Ising model on the fcc lattice, with J₁, J₃, J₄, J₅ and J₆

The infinite fcc lattice consists of the integer points (x, y, z) with x + y + z even, with metric R² = x² + y² + z². Each site has a spin σ = ±1, and H = Σ J σᵢσⱼ, counting each pair once, with couplings labelled by symmetry class.

class | R² | example | pairs per site
1 | 2 | (0,0,0) to (1,1,0) | 6
3 | 6 | (0,0,0) to (2,1,1) | 12
4 | 8 | (0,0,0) to (2,2,0) | 6
5 | 10 | (0,0,0) to (3,1,0) | 12
6 | 12 | (0,0,0) to (2,2,2) | 4

Bound the ground-state energy per site, E₀, for (J₁, J₃, J₄, J₅, J₆) = (3, 1, 2, 1, 1), (−4, 1, −1, 1, −1), (−4, 3, 1, 1, 2), (−6, 1, 1, −1, −2), (3, 1, −1, 1, 1) and (8, −1, −4, 1, 4).

With spatial averages C = ⟨σᵢσⱼ⟩, the energy per site is E = 6J₁C₁ + 12J₃C₃ + 6J₄C₄ + 12J₅C₅ + 4J₆C₆. An inequality that holds in every state of a small cluster can be averaged over all the cluster's symmetry images. That makes it a linear constraint on these moments in any configuration, periodic or not. Below, a, b, c, … are the values on a cluster's sites, in order, and brackets give the classes of their pairs. Each step adds a constraint that the last optimum violates, and minimizes E again. The steps were picked from a wider search, with the final certificate known.

For (3, 1, 2, 1, 1), E = 18C₁ + 12C₃ + 12C₄ + 12C₅ + 4C₆. Term by term, E ≥ −58 at the moments (C₁, C₃, C₄, C₅, C₆) = (−1, −1, −1, −1, −1).
On the triangle a (0,0,0), b (3,1,0), c (1,3,0) [bc in class 4; ab, ac in 5], ⟨(a+b+c)²⟩ = 3 + 2C₄ + 4C₅ ≥ 1, as the sum is odd, so L₁ = 1 + C₄ + 2C₅ ≥ 0. It was −2 at the last optimum; now linear programming gives E ≥ −46 at (−1, −1, −1, 0, −1).
On the equilateral triangle a (0,0,0), b (1,1,0), c (1,0,1) [all pairs in class 1], (a+b+c)² ≥ 1 gives L₂ = 1 + 3C₁ ≥ 0. It was −2; now E ≥ −34 at (−1/3, −1, −1, 0, −1).
On (1,2,−1), (0,0,0), (2,1,1) [all pairs in class 3], (a+b+c)² ≥ 1 gives L₃ = 1 + 3C₃ ≥ 0. It was −2; now E ≥ −26 at (−1/3, −1/3, −1, 0, −1).
On (2,0,0), (0,2,0), (0,0,2) [all pairs in class 4], (a+b+c)² ≥ 1 gives L₄ = 1 + 3C₄ ≥ 0. It was −2; now E ≥ −22 at (−1/3, −1/3, −1/3, −1/3, −1).
On (0,0,0), (3,1,0), (1,−1,2) [ac in 3; ab in 5; bc in 6], (a+b+c)² ≥ 1 gives L₅ = 1 + C₃ + C₅ + C₆ ≥ 0. It was −2/3; now E ≥ −58/3 at (−1/3, −1/3, −1/3, −1/3, −1/3).
On a (−1,−1,0), b (2,0,0), c (1,1,0), d (0,2,0), e (1,0,1) [bc, be, cd, ce in 1; ae, de in 3; ac, bd in 4; ab, ad in 5], ⟨(a+b+c+d+e)²⟩ = 5 + 8C₁ + 4C₃ + 4C₄ + 4C₅ ≥ 1, so L₆ = 1 + 2C₁ + C₃ + C₄ + C₅ ≥ 0. It was −2/3; now E ≥ −14 at (−1/3, −1/3, −1/3, 1/3, −1).
The certificate is E + 14 = L₄ + 3L₅ + 9L₆ + (1 + C₆), in which no term is negative. From above, a search of periodic cells suggests σ = −1 only where 2x + z ≡ 0, 1 mod 4 (4-site cell, chalcopyrite-like order). Per cell 16 of 24, 16 of 48, 16 of 24, 32 of 48 and 16 of 16 pairs are antiparallel, and the moments are (−1/3, 1/3, −1/3, −1/3, −1), so E₀ = −14.
Relative to the ordering energy (a uniformly random configuration’s energy minus this one’s), 14, the gap went 314%, 229%, 143%, 86%, 57%, 38%, 0, and dropping one constraint reopens it to 14% (L₄), 14% (L₅) or 38% (L₆). The simpler choice of σ = −1 only where y ≡ 0 mod 2 (2-site cell, L1₀ order) has moments (−1/3, −1/3, 1, −1/3, 1), so the certificate's nonzero terms are L₄ = 4, L₅ = 4/3, L₆ = 2/3 and 1 + C₆ = 2, and it lies 4 + 3·(4/3) + 9·(2/3) + 2 = 16 above the lower bound.

For (−4, 1, −1, 1, −1), E = −24C₁ + 12C₃ − 6C₄ + 12C₅ − 4C₆. With L₁ to L₆, E ≥ −50 at (1, −1/3, 1, −1, 1).
On (0,0,0), (1,1,0), (−1,0,1) [ab, ac in 1; bc in 3], (b+c−a)² ≥ 1 gives L₇ = 1 − 2C₁ + C₃ ≥ 0. It was −4/3; now E ≥ −34 at (1, 1, 1, −1, 1).
On (1,−1,0), (0,0,0), (3,1,0) [ab in 1; ac in 4; bc in 5], (b+c−a)² ≥ 1 gives L₈ = 1 − C₁ − C₄ + C₅ ≥ 0. It was −2; now E ≥ −70/3 at (1/3, −1/3, 1/9, −5/9, 1).
On (0,0,0), (1,1,0), (2,2,2) [ab in 1; bc in 3; ac in 6], (b+c−a)² ≥ 1 gives L₉ = 1 − C₁ + C₃ − C₆ ≥ 0. It was −2/3; now E ≥ −62/3 at (1/3, −1/3, 1/9, −5/9, 1/3).
On (0,0,0), (3,1,0), (1,2,1) [ac, bc in 3; ab in 5], (a+b+c)² ≥ 1 gives L₁₀ = 1 + 2C₃ + C₅ ≥ 0. It was −2/9; now E ≥ −266/13 at (5/13, −3/13, 1/13, −7/13, 5/13).
On a (1,1,0), b (2,2,0), c (1,0,1), d (0,1,1), e (0,0,2) [ab, ac, ad, cd, ce, de in 1; ae, bc, bd in 3; be in 6], ⟨(b+c+d−a−e)²⟩ = 5 − 8C₁ + 6C₃ − 2C₆ ≥ 1, so L₁₁ = 2 − 4C₁ + 3C₃ − C₆ ≥ 0. It was −8/13; now E ≥ −18 at (1, 1, −1/3, −1/3, 1).
The certificate is E + 18 = 2L₁ + 8L₈ + 4L₁₁. Take σ = −1 only where x + y − z ≡ 0, 2 mod 8 (4-site cell). Per cell 6 of 24, 24 of 48, 12 of 24, 36 of 48 and 8 of 16 pairs are antiparallel, and the moments are (1/2, 0, 0, −1/2, 0), so E₀ = −18.
Relative to the ordering energy, 18, the gap went 178%, 89%, 30%, 15%, 14%, 0, and dropping one constraint reopens it to 15% (L₁), 89% (L₈) or 14% (L₁₁). The simpler choice of σ = +1 everywhere has moments (1, 1, 1, 1, 1), so the certificate's nonzero term is L₁ = 4, and it lies 2·4 = 8 above the lower bound.

For (−4, 3, 1, 1, 2), E = −24C₁ + 36C₃ + 6C₄ + 12C₅ + 8C₆. With L₁ to L₁₁, E ≥ −86/3 at (1/3, −1/3, −1/3, −1/3, −1/3).
On a (0,1,−1), b (1,−1,0), c (−2,0,0), d (0,0,0), e (0,1,1) [ad, bd, de in 1; ae, cd in a further class 2, with R² = 4; ab, ac, be, ce in 3; bc in 5], ⟨(a+b+c−d+e)²⟩ = 5 − 6C₁ + 8C₃ + 2C₅ ≥ 1, so L₁₂ = 2 − 3C₁ + 4C₃ + C₅ ≥ 0. It was −2/3; now E ≥ −26 at (1/3, −1/3, −1/3, 1/3, −1).
The certificate is E + 26 = 2L₄ + 4L₅ + 8L₁₂ + 4(1 + C₆). Take σ = −1 only where z ≡ 0, 1 mod 4 (4-site cell). Per cell 8 of 24, 32 of 48, 16 of 24, 16 of 48 and 16 of 16 pairs are antiparallel, which matches the optimum, so E₀ = −26.
Relative to the ordering energy, 26, the gap went 10%, 0, and dropping one constraint reopens it to 15% (L₄), 10% (L₅) or 10% (L₁₂). For general couplings the multipliers are 2J₄ on L₄, 20J₅ − 2J₁ − 8J₃ on L₅, 12J₅ − 6J₁ − 12J₃ on L₇, 2J₁ + 8J₃ − 8J₅ on L₁₂ and 2J₁ + 8J₃ − 20J₅ + 4J₆ on (1 + C₆). Varying J₅ alone, the proof holds for 1 ≤ J₅ ≤ 6/5.

For (−6, 1, 1, −1, −2), E = −36C₁ + 12C₃ + 6C₄ − 12C₅ − 8C₆. With L₁ to L₁₂, E ≥ −46 at (1, 1, −1/3, 1, 1).
On (0,0,0), (1,1,0), (2,2,0) [ab, bc in 1; ac in 4], (a−b+c)² ≥ 1 gives L₁₃ = 1 − 2C₁ + C₄ ≥ 0. It was −4/3; now E ≥ −38 at (1, 1, 1, 1, 1).
The certificate is E + 38 = 4L₁₁ + 6L₁₃ + 8(1 − C₁) + 12(1 − C₅) + 4(1 − C₆). Take σ = +1 everywhere. Per cell 0 of 6, 0 of 12, 0 of 6, 0 of 12 and 0 of 4 pairs are antiparallel, which matches the optimum, so E₀ = −38.
Relative to the ordering energy, 38, the gap went 21%, 0, and dropping one constraint reopens it to 21% (L₁₃). Dropping just L₁₁ costs nothing. As C₄ = 1 + L₁₃ − 2(1 − C₁), and C₄ ≤ 1 always, any configuration within ε of E₀ has 1 − (1/4)ε ≤ C₄ ≤ 1.

For (3, 1, −1, 1, 1), E = 18C₁ + 12C₃ − 6C₄ + 12C₅ + 4C₆. With L₁ to L₁₃, E ≥ −64/3 at (−1/3, −1/3, 1, −1/3, −1/3).
On a (1,1,0), b (0,2,0), c (0,−1,1), d (−1,0,1), e (2,0,2), add these lines, whose means follow the arrows:
  ab + cd → 2C₁
  ac + ad + ae + bd + ce → 5C₃
  bc + de → 2C₅
  be → C₆
Over 2⁵ states the least sum is −2, so L₁₄ = 2 + 2C₁ + 5C₃ + 2C₅ + C₆ ≥ 0. It was −4/3; now E ≥ −56/3 at (−1/3, 0, 1, −1/3, −2/3).
On a (2,1,−1), b (0,0,0), c (2,2,0), d (1,0,1), e (0,1,1) [ac, bd, be, de in 1; ab, ad, cd, ce in 3; ae, bc in 4], ⟨(b+d+e−a−c)²⟩ = 5 + 8C₁ − 8C₃ − 4C₄ ≥ 1, so L₁₅ = 1 + 2C₁ − 2C₃ − C₄ ≥ 0. It was −2/3; now E ≥ −152/9 at (−1/3, −1/9, 5/9, −7/9, 7/9).
On (0,0,0), (3,1,0), (0,1,1) [ac in 1; ab, bc in 5], (a+b+c)² ≥ 1 gives L₁₆ = 1 + C₁ + 2C₅ ≥ 0. It was −8/9; now E ≥ −16 at (−1/3, −1/3, 1, −1/3, 1).
The certificate is E + 16 = 4L₁₄ + 4L₁₅ + 2L₁₆ + 2(1 − C₄). Take σ = −1 only where y ≡ 0 mod 2 (2-site cell, L1₀ order). Per cell 8 of 12, 16 of 24, 0 of 12, 16 of 24 and 0 of 8 pairs are antiparallel, which matches the optimum, so E₀ = −16.
Relative to the ordering energy, 16, the gap went 33%, 17%, 5.6%, 0, and dropping one constraint reopens it to 33% (L₁₄), 17% (L₁₅) or 5.6% (L₁₆). For general couplings the multipliers are 2J₁ + 4J₃ − 2J₅ − 8J₆ on L₂, 4J₆ on L₁₄, 10J₆ − 6J₃ on L₁₅, 6J₅ − 4J₆ on L₁₆ and 6J₃ − 6J₄ − 10J₆ on (1 − C₄). Varying J₆ alone, the proof holds for 3/5 ≤ J₆ ≤ 1.

For (8, −1, −4, 1, 4), E = 48C₁ − 12C₃ − 24C₄ + 12C₅ + 16C₆. With L₁ to L₁₆, E ≥ −224/5 at (−1/5, −1/5, 1, 1/5, −1).
On the sites of L₉, (a+b+c)² ≥ 1 gives L₁₇ = 1 + C₁ + C₃ + C₆ ≥ 0. It was −2/5; now E ≥ −296/7 at (−1/7, −1/7, 1, −1/7, −5/7).
On a (3,1,0), b (0,2,0), c (1,0,1), d (0,1,1), e (2,0,2), f (1,3,2), add:
  bd + ce → 2C₁
  2(ae + bf) + ac + bc + de + df → 8C₃
  2(ab + ef) + ad + cf → 6C₅
  2(af + be) → 4C₆
Over 2⁶ states the least sum is −4, so L₁₈ = 2 + C₁ + 4C₃ + 3C₅ + 2C₆ ≥ 0. It was −4/7; now E ≥ −40 at (−3/13, −3/13, 1, 1/13, −7/13).
The certificate is E + 40 = 18L₁₅ + 8L₁₇ + 4L₁₈ + 6(1 − C₄). Take σ = −1 only where x + y − z ≡ 0 mod 4 (2-site cell, L1₁ order). Per cell 6 of 12, 12 of 24, 0 of 12, 12 of 24 and 8 of 8 pairs are antiparallel, and the moments are (0, 0, 1, 0, −1), so E₀ = −40.
Relative to the ordering energy, 40, the gap went 12%, 5.7%, 0, and dropping one constraint reopens it to 80% (L₁₅), 11% (L₁₇) or 5.7% (L₁₈). The simpler choice of σ = +1 everywhere has moments (1, 1, 1, 1, 1), so the certificate's nonzero terms are L₁₇ = 4 and L₁₈ = 12, and it lies 8·4 + 4·12 = 80 above the lower bound.

The searches whose results were kept took 0.2 s, with candidate clusters and inequalities already listed.